Bounds from concavity in the Kondo lattice model on the chain at n = 5/6

Spin-½ electrons move on an infinite one-dimensional lattice. Each site i also has a localized spin ½, labelled i′. The bonds are j–(j+1). Each site has two bonds.

  H = −Σ_bonds t T_ij + Σ_sites J_K S_i·S_i′,

with T_ij = Σ_σ (c†_iσ c_jσ + h.c.), n_i = n_i↑ + n_i↓ and S_i the spin at i. Here t = 1 and J_K = −4. There are n = 5/6 electrons per site, and e is the ground-state energy per site. What do energy bounds at other values of J_K prove about w = ⟨∂H/∂J_K⟩ per site, in any ground state at J_K = −4?

Bounds on e and w are rounded outwards (lower ones down, upper ones up). Gaps come from the printed numbers.

Here w = ⟨S_i·S_i′⟩, averaged over equivalent terms. The ground state at J_K = −4 is a trial state at any other J_K, so e(J_K) ≤ e(−4) + (J_K + 4)w. A lower bound at a larger J_K therefore limits w from below, and one at a smaller J_K from above.

Lower bounds come from Anderson's argument. In a symmetry-averaged state equivalent terms have equal means, so one cell of H − μ Σ n_i has the same mean as any cluster operator h with the same total coefficient for each type of term. That mean is at least the lowest level of h over all particle numbers. The coefficients are optimized on the sites 0 1 2, and then on 0 1 2 3 4, there with T_ij and S_i·S_j allowed on further pairs, in 3 s a point. Upper bounds are from matrix-product states of bond dimension up to 56. The gap between the two is given relative to the energy that the upper bound gains over uncorrelated sites, filled at random so as to minimize just the on-site terms.

At J_K = −4, with sites numbered from 1 as listed, the coefficients on three sites, at μ = −0.74, round to
  h = −(T_12 + T_23)/2 − 1.26(S_1·S_1′ + S_3·S_3′)/2 − 2.74 S_2·S_2′ + 0.26(n_1 + n_3)/2 + 0.48 n_2.
With 0, 1, 2, … electrons the lowest levels are about 0.00, −0.83, −1.172, −1.172, −0.90, −0.08, 1.48. The proved minimum gives e ≥ −1.1721 − 0.74 × 5/6 ≥ −1.789.

At J_K = −8, the coefficients on three sites, at μ = −1.35, round to
  h = −(T_12 + T_23)/2 − 3.15(S_1·S_1′ + S_3·S_3′)/2 − 4.85 S_2·S_2′ + 0.58(n_1 + n_3)/2 + 0.77 n_2.
The levels are about 0.00, −1.00, −1.299, −1.300, −0.66, 0.41, 2.70. The proved minimum gives e ≥ −1.3001 − 1.35 × 5/6 ≥ −2.426. A separate certificate, not shown, has less rounded coefficients, and its own minimum over all particle numbers gives −2.425.

The table's other lower bounds, including all those on 5 sites, come from separate certificates that are not shown. Unless stated otherwise, what follows uses the better lower bound in each row.
J_K | lower bound, 3 sites | lower bound, 5 sites | upper bound | uncorrelated sites | gap
−16 | −3.907 | −3.827 | – | – | –
−12 | −3.145 | −3.056 | – | – | –
−8 | −2.425 | −2.327 | −2.270 | −1.667 | 9.5%
−6 | −2.092 | −1.990 | – | – | –
−4 | −1.789 | −1.687 | −1.620 | −0.833 | 8.5%
−3 | −1.656 | −1.553 | – | – | –
−2 | −1.539 | −1.437 | −1.365 | −0.417 | 7.6%
−1 | −1.442 | −1.348 | – | – | –
0 | −1.395 | −1.307 | – | – | –

The chords from J_K = −4 are:
  to −16: w ≤ (−1.620 + 3.827)/12 ≤ 0.184
  to −12: w ≤ (−1.620 + 3.056)/8 ≤ 0.180
  to −8: w ≤ (−1.620 + 2.327)/4 ≤ 0.177
  to −6: w ≤ (−1.620 + 1.990)/2 ≤ 0.185
  to −3: w ≥ (−1.553 + 1.620) ≥ 0.067
  to −2: w ≥ (−1.437 + 1.620)/2 ≥ 0.091
  to −1: w ≥ (−1.348 + 1.620)/3 ≥ 0.090
  to 0: w ≥ (−1.307 + 1.620)/4 ≥ 0.078
So 0.091 ≤ w ≤ 0.177, from J_K = −2 and −8. The trial state has 0.144 (uncertified). With three sites the range is 0.059 to 0.191. The short chord to −3 is not the best, and over so small a step the gap 0.067 amounts to 0.067 in w.

At J_K = −8 the best chords go to −4 and −16: w ≥ (−1.687 + 2.270)/4 ≥ 0.145 and w ≤ (−2.270 + 3.827)/8 ≤ 0.195, against 0.176 in the trial state.
At J_K = −2 the best chords go to 0 and −6: w ≥ (−1.307 + 1.365)/2 ≥ 0.029 and w ≤ (−1.365 + 1.990)/4 ≤ 0.157, against 0.108 in the trial state.
These two ranges overlap, so they do not prove that w changes at all. Concavity also fills in the table: e(−3.5) is at least the average of −1.687 and −1.553, so at least −1.620, and at most −1.620 + 0.5 × (0.177) ≤ −1.531.